Density-matrix conditions for an acyclic C₁₁H₁₃ non-Kekulé triradical in the Hubbard model

The molecule is C₁₁H₁₃, with the SMILES [CH2]C(=C)C=C(C=C)C=C([CH2])[CH2]. Its 11 carbons, numbered in that order, have one π orbital each, and the 10 bonds are 1–2–3, 4–5–6–7, 8–9–10, 2–4, 5–8 and 9–11. The Hamiltonian is H = −t Σ hᵢⱼ + U Σ nᵢ↑nᵢ↓, where hᵢⱼ = Σσ (c†ᵢσ cⱼσ + h.c.) hops along a bond. Here t = 1 and U = 4, so energies are in units of t.

We bound E₀, the lowest energy of this finite lattice model with 11 π electrons and any spin, by minimizing ⟨H⟩ under conditions that every two-electron density matrix obeys. The dual solutions are verified in interval arithmetic.

Bounds are rounded outwards (lower ones down, upper ones up, after a tiny safety margin that can shift even round values). Gaps, gains and their percentages come from the printed numbers.

The Hückel levels are ±2.136, ±1.732, ±1.414, ±0.662 and 0 (three times), so 11 free electrons leave an open shell, with three in the three orbitals at 0. The best determinant found, with Sᶻ = 3/2, gives E₀ ≤ −4.623 and a Lanczos vector of spin 3/2 over 213,444 determinants gives E₀ ≤ −5.511, a correlation energy of 0.888.

Averaged over spin rotations and the eight permutations of the atoms that preserve H, the one- and two-electron density matrices have 1058 distinct entries, which fix ⟨H⟩ and are tied by ⟨Σnᵢ⟩ = 11 and ⟨c†c(Σnᵢ − 11)⟩ = 0. Condition D asks for ⟨A†A⟩ ≥ 0 for every combination A of products cc, which gives blocks of 66 singlet and 55 triplet pairs. Alone, it lets all 55 electron pairs take the ground state of two electrons with the one-body terms divided by 10. That energy is at least −0.3904 for a singlet and −0.3868 for a triplet, so E₀ ≥ 55×(−0.3904) = −21.4720. This puts 8.68 electrons in one orbital.

Q does the same for c†c†, and G for c†c less a constant, with 121 charge and 121 spin operators. T1 and T2 ask for ⟨A†A + AA†⟩ ≥ 0 with A made of ccc or of c†cc, in which three-electron terms cancel. Here their terms lie on at most two atoms or on one of the 12 connected triples. Symmetry splits the blocks further.

conditions | largest block | seconds | E₀ ≥ | gap/correlation energy
DQ | 29 | 1.2 | −8.171 | 300%
DG | 47 | 4.3 | −6.006 | 56%
DQG | 47 | 4.8 | −5.943 | 49%
DQG + T1 | 51 | 6.1 | −5.787 | 31%
DQG + T2 terms within a bond | 47 | 4.9 | −5.942 | 49%
DQG + T2 terms on any two atoms | 129 | 7.9 | −5.749 | 27%
DQG + T1 + T2 | 159 | 12 | −5.673 | 18%
DQG at Sᶻ = ½, without the spin average | 93 | 58 | −5.924 | 47%

The optima found violate the missing conditions by these lowest eigenvalues, for A with a unit vector of coefficients over distinct products of spin orbitals.

optimum | Q (singlet, triplet) | G (charge, spin) | T1 (spin ½, 3/2) | T2 (spin ½, 3/2)
D | −4.2, −4.2 | −17, −39 | −3.1, −2.3 | −19, −18
DQ | imposed | −0.67, −0.64 | −0.12, −0.068 | −0.74, −0.68
DG | −0.067, −0.0097 | imposed | −0.058, −0.030 | −0.078, −0.038
DQG | imposed | imposed | −0.019, −0.029 | −0.040, −0.042
DQG + T1 | imposed | imposed | imposed | −0.026, −0.022

A most violated T2 operator at the DQG optimum has 0%, 14% and 86% of its weight on one, two and three atoms. Of the 0.270 that T1 and T2 gain together, T1 alone brings 58% and T2 within bonds 0.4%. Taking one block out of DQG lowers its unrounded bound by 0.374 for G's spin block, 0.160 for G's charge block, 0.060 for D's singlets and 0.060 for Q's singlets, and by under 0.001 for D's triplets or Q's triplets. Some of the uncertified optimal moments compare with the symmetry-averaged trial state's as follows.

moment | DQ | DQG | all five | trial state
⟨n₁↑n₁↓⟩ | 0.034 | 0.050 | 0.053 | 0.054
⟨n₂↑n₂↓⟩ | 0.062 | 0.113 | 0.122 | 0.121
⟨n₄↑n₄↓⟩ | 0.044 | 0.078 | 0.089 | 0.091
⟨n₅↑n₅↓⟩ | 0.059 | 0.110 | 0.120 | 0.122
⟨n₆↑n₆↓⟩ | 0.050 | 0.094 | 0.098 | 0.097
⟨h₁₂⟩ | 1.086 | 0.947 | 0.945 | 0.953
⟨h₂₄⟩ | 0.747 | 0.830 | 0.824 | 0.771
⟨h₄₅⟩ | 1.070 | 0.945 | 0.969 | 0.958
⟨h₅₆⟩ | 0.617 | 0.757 | 0.709 | 0.656
⟨h₆₇⟩ | 1.593 | 1.269 | 1.291 | 1.322
⟨S₁·S₂⟩ | −0.830 | −0.354 | −0.330 | −0.325
⟨S₂·S₄⟩ | −0.408 | −0.248 | −0.222 | −0.204
⟨S₄·S₅⟩ | −0.772 | −0.303 | −0.302 | −0.303
⟨S₅·S₆⟩ | −0.263 | −0.203 | −0.166 | −0.139
natural occupation 5 | 1.000 | 1.000 | 1.000 | 1.000
natural occupation 6 | 1.000 | 1.000 | 1.000 | 1.000
natural occupation 7 | 1.000 | 1.000 | 0.999 | 1.000

As U varies, the first three rungs give these lower bounds.

U | best determinant | trial spin | E₀ ≤ | DQ | DG | DQG | last gap/correlation energy
−4 | −25.467 | 1/2 | −26.669 | −220.001 | −28.049 | −27.939 | 106%
1 | −9.580 | 3/2 | −9.733 | −10.349 | −9.818 | −9.803 | 46%
2 | −7.458 | 3/2 | −7.972 | −9.418 | −8.219 | −8.177 | 40%
4 | −4.623 | 3/2 | −5.511 | −8.171 | −6.006 | −5.943 | 49%
8 | −2.452 | 3/2 | −3.171 | −6.653 | −3.751 | −3.701 | 74%
16 | −1.244 | 3/2 | −1.654 | −5.000 | −2.089 | −2.072 | 102%